Proving the ground-state spin of a square antiprism as a site energy varies

The eight sites have one orbital each, and the 16 bonds are 1–2–…–8, 1–3, 1–7, 1–8, 2–4, 2–8, 3–5, 4–6, 5–7 and 6–8. The Hamiltonian is H = −t Σ hᵢⱼ + U Σ nᵢ↑nᵢ↓, where hᵢⱼ = Σσ (c†ᵢσ cⱼσ + h.c.) hops along a bond. Here t = 1 and U = 12, so energies are in units of t.

Let H(λ) be this Hamiltonian with the energy of sites 1, 2, 3 and 4 lowered by λ. E(S) is the finite model's lowest energy with 10 electrons and total spin S. Which spin is lowest at each point of 1 ≤ λ ≤ 4?

Lower bounds are rounded down, intervals where the spin is proved are rounded inwards, and those that contain a crossing outwards. Percentages come from the printed intervals.

Values on a grid prove nothing in between, but each E is a minimum of functions linear in λ, and so is concave. It therefore lies above the chord through any two lower bounds, between their points, and below the straight line ⟨H(λ)⟩ of any one trial state, whose slope is that state's occupation of the shifted sites, with a minus sign. The lower bounds below come from verified Cholesky factorizations (the numbers of multiplets are 1176 for S = 0 and 1512 for S = 1; 12 s in all), and the lines from the lowest state at each point, rounded upwards.

λ | E(0) ≥ | line above E(0) | E(1) ≥ | line above E(1) | other spins ≥
1 | 11.9815 | 17.1739 − 5.1923λ | 12.0489 | 17.3076 − 5.2586λ | 12.4979
1.6 | 8.8284 | 17.3399 − 5.3196λ | 8.8568 | 17.468 − 5.3819λ | 9.2949
2 | 6.6828 | 17.4997 − 5.4084λ | 6.6876 | 17.615 − 5.4636λ | 7.1097
2.1 | 6.1409 | 17.5454 − 5.4306λ | 6.1402 | 17.6559 − 5.4836λ | 6.5578
2.2 | 5.5967 | 17.593 − 5.4528λ | 5.5909 | 17.6982 − 5.5032λ | 6.0037
2.5 | 3.9510 | 17.7459 − 5.5179λ | 3.9313 | 17.8316 − 5.56λ | 4.3297
3 | 1.1665 | 18.0205 − 5.6179λ | 1.1293 | 18.0661 − 5.6455λ | 1.5051
4 | −4.5337 | 18.5526 − 5.7715λ | −4.5862 | 18.5217 − 5.7769λ | −4.2419

The lines above E(1) from λ = 3 and 4 meet at λ ≈ 3.46728, at a height of −1.5084. The nearest rival chord, under E(0), is at −1.4971 there and clears both ends too, so S = 1 on that whole interval. Between λ = 2 and 2.1, the chord under E(1) minus the line 17.4997 − 5.4084λ above E(0) goes from 0.0047 to −0.00186, which gives S = 0 from 2 up to 2.071. Between λ = 2.5 and 2.2, the chord under E(0) minus the line 17.8316 − 5.56λ above E(1) goes from 0.0194 to −0.0029, which gives S = 1 from 2.5 down to 2.240. The points were chosen one at a time, each near the middle of a long stretch that was still open. Using every interval's chords and the lines from its two ends, they decide this much:

point added | proved | share of the range left open
1 and 4 | S = 0 on (1, 1.19); S = 1 on (3.81, 4) | 87%
2 | S = 0 on (1, 1.39) and (1.91, 2.02); S = 1 on (3.7, 4) | 73%
3 | S = 0 on (1, 1.39) and (1.91, 2.03); S = 1 on (2.72, 4) | 40%
2.5 | S = 0 on (1, 1.39) and (1.91, 2.04); S = 1 on (2.3, 4) | 26%
1.6 | S = 0 on (1, 2.04); S = 1 on (2.3, 4) | 8.7%
2.2 | S = 0 on (1, 2.06); S = 1 on (2.13, 4) | 2.3%
2.1 | S = 0 on (1, 2.078); S = 1 on (2.092, 4) | 0.47%

The singlet and the triplet cross somewhere in 2.078 ≤ λ ≤ 2.092. At λ = 2.1 their lines' slopes are −5.4306 and −5.4836, so raising λ favours the triplet.